Closed-form bounds for a 15-site piece of the square lattice in the Hubbard model

The sites, with one orbital each, lie on a square grid:

 1   2   3   4   5
 6   7       8   9
    10  11  12
    13  14  15

The 19 nearest-neighbour bonds are 1–2–3–4–5, 6–7, 8–9, 10–11–12, 13–14–15, 1–6, 2–7, 4–8, 5–9, 7–10, 8–12, 10–13, 11–14 and 12–15. The Hamiltonian is H = −t Σ hᵢⱼ + U Σ nᵢ↑nᵢ↓, where hᵢⱼ = Σσ (c†ᵢσ cⱼσ + h.c.) hops along a bond. Here t = 1 and U = 1, so energies are in units of t.

We bracket E₀, the lowest energy of this finite lattice model with 15 electrons, from the bond graph and its spectrum. Working figures are rounded, while bounds come from interval arithmetic.

Bounds are rounded outwards (lower ones down, upper ones up), and working figures to the nearest. Gaps and percentages come from the printed bounds.

The graph is bipartite, with the eight sites 1, 3, 5, 7, 8, 11, 13 and 15 on one sublattice and seven on the other, so by Lieb's theorem the ground state has spin 1/2. Its adjacency matrix A has three zero eigenvalues, and the others are ±x, where y = x² solves y⁶ − 19y⁵ + 132y⁴ − 410y³ + 562y² − 324y + 60 = 0. So x = 2.6540, 2.1785, 2.1753, 1.1260, 0.9300 and 0.5881. Dropping the repulsion gives E₀ ≥ −2Σx ≥ −19.304.

At half filling the repulsion equals 0.5Σ(nᵢ − 1)². Shared equally among each site's bonds, it leaves 19 dimers, whose lowest states are singlets at w/2 − √(w²/4 + 4), with w the mean of 1/degree over the two ends.

degrees | bonds | w | energy ≥
2 and 2 | 2 | 1/2 | −1.7656
2 and 3 | 10 | 5/12 | −1.8025
3 and 3 | 7 | 1/3 | −1.8403

These add up to −34.4383, worse than dropping the repulsion. Give each site all of its repulsion and half of each hop. Its d neighbours act as one orbital with hopping √d/2, so that star's lowest energy is 0.25 − √(0.0625 + d). With seven of degree 2 and eight of degree 3, E₀ ≥ −7×1.1862 − 8×1.5000 = −20.3034, which is below −2Σx.

Langer and Mattis's bound splits H − 3.75 by spin, into two copies of Tσ + 0.25Σsᵢ(nᵢσ − ½), where Tσ is one spin's hopping and sᵢ = 2nᵢ,−σ − 1 = ±1 is conserved. With s the diagonal matrix of those signs, each is at least −½tr√(A² + 0.0625 − 0.25(As + sA)). Changing sign on one sublattice reverses only the last term, so by concavity it can be dropped:
E₀ ≥ 3.75 − tr√(A² + 0.0625) ≈ 3.75 − 2(2.6657 + 2.1928 + 2.1896 + 1.1534 + 0.9630 + 0.6390) − 3×0.25 = −16.6070, and the certified bound is E₀ ≥ −16.608.

For upper bounds, let the two spins fill the negative levels of −A with opposite staggered potentials ±Δ. At Δ = 0.1, with ω = √(x² + Δ²), each eigenvalue ±x contributes −x²/ω to the hopping energy and Δ/ω to the total staggered moment.

x | eigenvalues | ω | x²/ω | Δ/ω
2.6540 | 2 | 2.656 | 2.652 | 0.038
2.1785 | 2 | 2.181 | 2.176 | 0.046
2.1753 | 2 | 2.178 | 2.173 | 0.046
1.1260 | 2 | 1.130 | 1.122 | 0.088
0.9300 | 2 | 0.935 | 0.925 | 0.107
0.5881 | 2 | 0.597 | 0.579 | 0.168
0.0000 | 3 | 0.100 | 0.000 | 1.000

The hopping energy is −19.254, and the moment per site is m = 0.2657. Each site's double occupancy is (1 − mᵢ²)/4, and uneven moments only lower the total, so this spin-density wave's repulsion is at most 3.75(1 − m²) ≈ 3.485, and E₀ ≤ −15.769. A self-consistent unrestricted determinant reaches −15.821, with |n↑ − n↓| = 0.47 (11), 0.37 (1, 5), 0.36 (6, 9), 0.34 (13, 15), 0.32 (7, 8), 0.30 (2, 4), 0.12 (14) and 0.10 (3, 10, 12) on the sites in brackets.

A product of singlets puts the two-electron ground state on 2–3, 4–8, 5–9, 6–7, 10–13, 11–14 and 12–15 (0.5 − √4.25 = −1.56155 each), and leaves one electron on site 1. The other 12 bonds average to zero, so E₀ ≤ −10.930.

With the unrestricted determinant, −16.608 ≤ E₀ ≤ −15.821, a gap of 5.0% of that state's binding energy from separate sites. Redoing the closed-form constructions at other U gives:

U | E₀ ≥ | ≤ spin-density wave | ≤ product of singlets | gap to the best of these
0.5 | −17.881 | −17.518 | −12.358 | 2.1%
2 | −14.456 | −12.581 | −8.652 | 15%
4 | −11.319 | −8.239 | −5.798 | 37%
8 | −7.643 | −4.567 | −3.304 | 67%
16 | −4.428 | −2.351 | −1.723 | 88%